Γ₈⊗(e + t₂) Jahn–Teller model: which of two sectors lies lower

An electronic quartet is coupled to five degenerate vibrations aᵢ through Hermitian 4×4 matrices with ΓᵢΓₖ + ΓₖΓᵢ = 2δᵢₖ. Their number of quanta, N = Σaᵢ†aᵢ, has no cut-off, and in units of one quantum
H = N + 1.5ΣᵢΓᵢ(aᵢ + aᵢ†).
E₁ is the lowest energy among the states that H connects to a state with no quanta, and E₂ the same for a state of two quanta that ΣΓᵢaᵢ annihilates. Enclose E₂ − E₁.

Bounds are rounded outwards (lower ones down, upper ones up), and pivots are rounded down. Gaps come from the printed numbers.

First sector. With A = ΣΓᵢaᵢ, anticommutation gives AA† + A†A = 2N + 5. So repeated A† generates a chain from N = 0, along which A†A takes the values 0, 5, 2, 7, 4, …. In this chain d(n) = ⟨n|H|n⟩ and β(n) = ⟨n−1|H|n⟩², counting sites from 0.
d(2j) = 2j, β(2j) = 2.25(2j).
d(2j+1) = 2j + 1, β(2j+1) = 2.25(2j+5).
Thus d = 0, 1, 2, 3, 4, 5, 6, 7, … and β = 0, 11.25, 4.5, 15.75, 9, 20.25, 13.5, 24.75, ….

Second sector. The other chain is built likewise from N = 2, along which A†A takes the values 0, 9, 2, 11, 4, ….
d(2j) = 2j + 2, β(2j) = 2.25(2j).
d(2j+1) = 2j + 3, β(2j+1) = 2.25(2j+9).
Thus d = 2, 3, 4, 5, 6, 7, 8, 9, … and β = 0, 20.25, 4.5, 24.75, 9, 29.25, 13.5, 33.75, ….

In the first sector, ψ = (45, −50, 41, −33, 20, −12, 5) has Σψ² = 7864 and Σdψ² = 2500 + 3362 + 3267 + 1600 + 720 + 150 = 11599, and the links subtract 2(2250√11.25 + 2050√4.5 + 1353√15.75 + 660√9 + 240√20.25 + 60√13.5) ≥ 41090.8, so ⟨H⟩ ≤ (11599 − 41090.8)/7864 ≤ −3.75. For any weight q > 0, a link can lower the energy by at most qψ(n)² + (β/q)ψ(n−1)², by a completed square. So H ≥ diag R, with R(n) = d(n) − q(n) − β(n+1)/q(n+1) and q(0) = 0. In the second sector, q(2j) = 0.9(2j) and q(2j+1) = 0.5(2j+9) give
R(2j) = 2j + 2 − 0.9(2j) − 4.5 = 0.2j − 2.5,
R(2j+1) = 2j + 3 − 0.5(2j+9) − 2.5 = j − 4.
Beyond site 6, R(n) ≥ R(8) = −1.7 ≥ x = −2.834, so there the pivots of H − x, eliminated inwards by p(n) = d(n) − x − β(n+1)/p(n+1), are at least q(n). From q(7) = 7.5, rounding down:
p(6): 10.834 − 33.75/7.5 → 6.334
p(5): 9.834 − 13.5/6.334 → 7.702
p(4): 8.834 − 29.25/7.702 → 5.036
p(3): 7.834 − 9/5.036 → 6.046
p(2): 6.834 − 24.75/6.046 → 2.74
p(1): 5.834 − 4.5/2.74 → 4.191
p(0): 4.834 − 20.25/4.191 → 0.002
All are positive, so E₂ ≥ −2.834 > −3.75 ≥ E₁.

Conversely, for E₂, ψ = (47, −50, 38, −31, 17, −11, 4) has Σψ² = 7540 and Σdψ² = 4418 + 7500 + 5776 + 4805 + 1734 + 847 + 128 = 25208, and the links subtract 2(2350√20.25 + 1900√4.5 + 1178√24.75 + 527√9 + 187√29.25 + 44√13.5) ≥ 46440, so ⟨H⟩ ≤ (25208 − 46440)/7540 ≤ −2.815. For E₁, q(2j) = 0.9(2j) and q(2j+1) = 0.625(2j+5) give
R(2j) = 2j − 0.9(2j) − 3.6 = 0.2j − 3.6,
R(2j+1) = 2j + 1 − 0.625(2j+5) − 2.5 = 0.75j − 4.625.
Beyond site 6, R(n) ≥ R(8) = −2.8 ≥ x = −3.77, and from q(7) = 6.875:
p(6): 9.77 − 24.75/6.875 → 6.17
p(5): 8.77 − 13.5/6.17 → 6.581
p(4): 7.77 − 20.25/6.581 → 4.692
p(3): 6.77 − 9/4.692 → 4.851
p(2): 5.77 − 15.75/4.851 → 2.523
p(1): 4.77 − 4.5/2.523 → 2.986
p(0): 3.77 − 11.25/2.986 → 0.002
Hence 0.916 ≤ E₂ − E₁ ≤ −2.815 + 3.77 = 0.955.

With more digits, and the two gaps' sum relative to the splitting of about 0.936:
last site kept | E₁ | E₂ | both gaps/splitting | decided | time
1 | [−4.19, −2.89] | [−3.32, −2.02] | 2.8 | no | 6 ms
3 | [−3.88, −3.56] | [−2.96, −2.65] | 0.67 | yes | 5 ms
5 | [−3.779, −3.730] | [−2.843, −2.800] | 0.098 | yes | 6 ms
7 | [−3.7640, −3.7594] | [−2.8274, −2.8238] | 0.0088 | yes | 6 ms
10 | [−3.762709, −3.762639] | [−2.826220, −2.826163] | 1.4e-4 | yes | 7 ms
So 0.93641 ≤ E₂ − E₁ ≤ 0.93655 from the last row, against 2 without the coupling. The last row's upper states have ⟨N⟩ ≈ 1.57, against ⟨N⟩ ≈ 3.41 (uncertified).

With the couplings scaled by λ:
λ | E₂ − E₁
0.25 | [1.74, 1.75]
0.5 | [1.44, 1.45]
0.75 | [1.17, 1.18]
1 | [0.936, 0.937]
1.25 | [0.728, 0.729]
1.5 | [0.561, 0.562]
2 | [0.338, 0.339]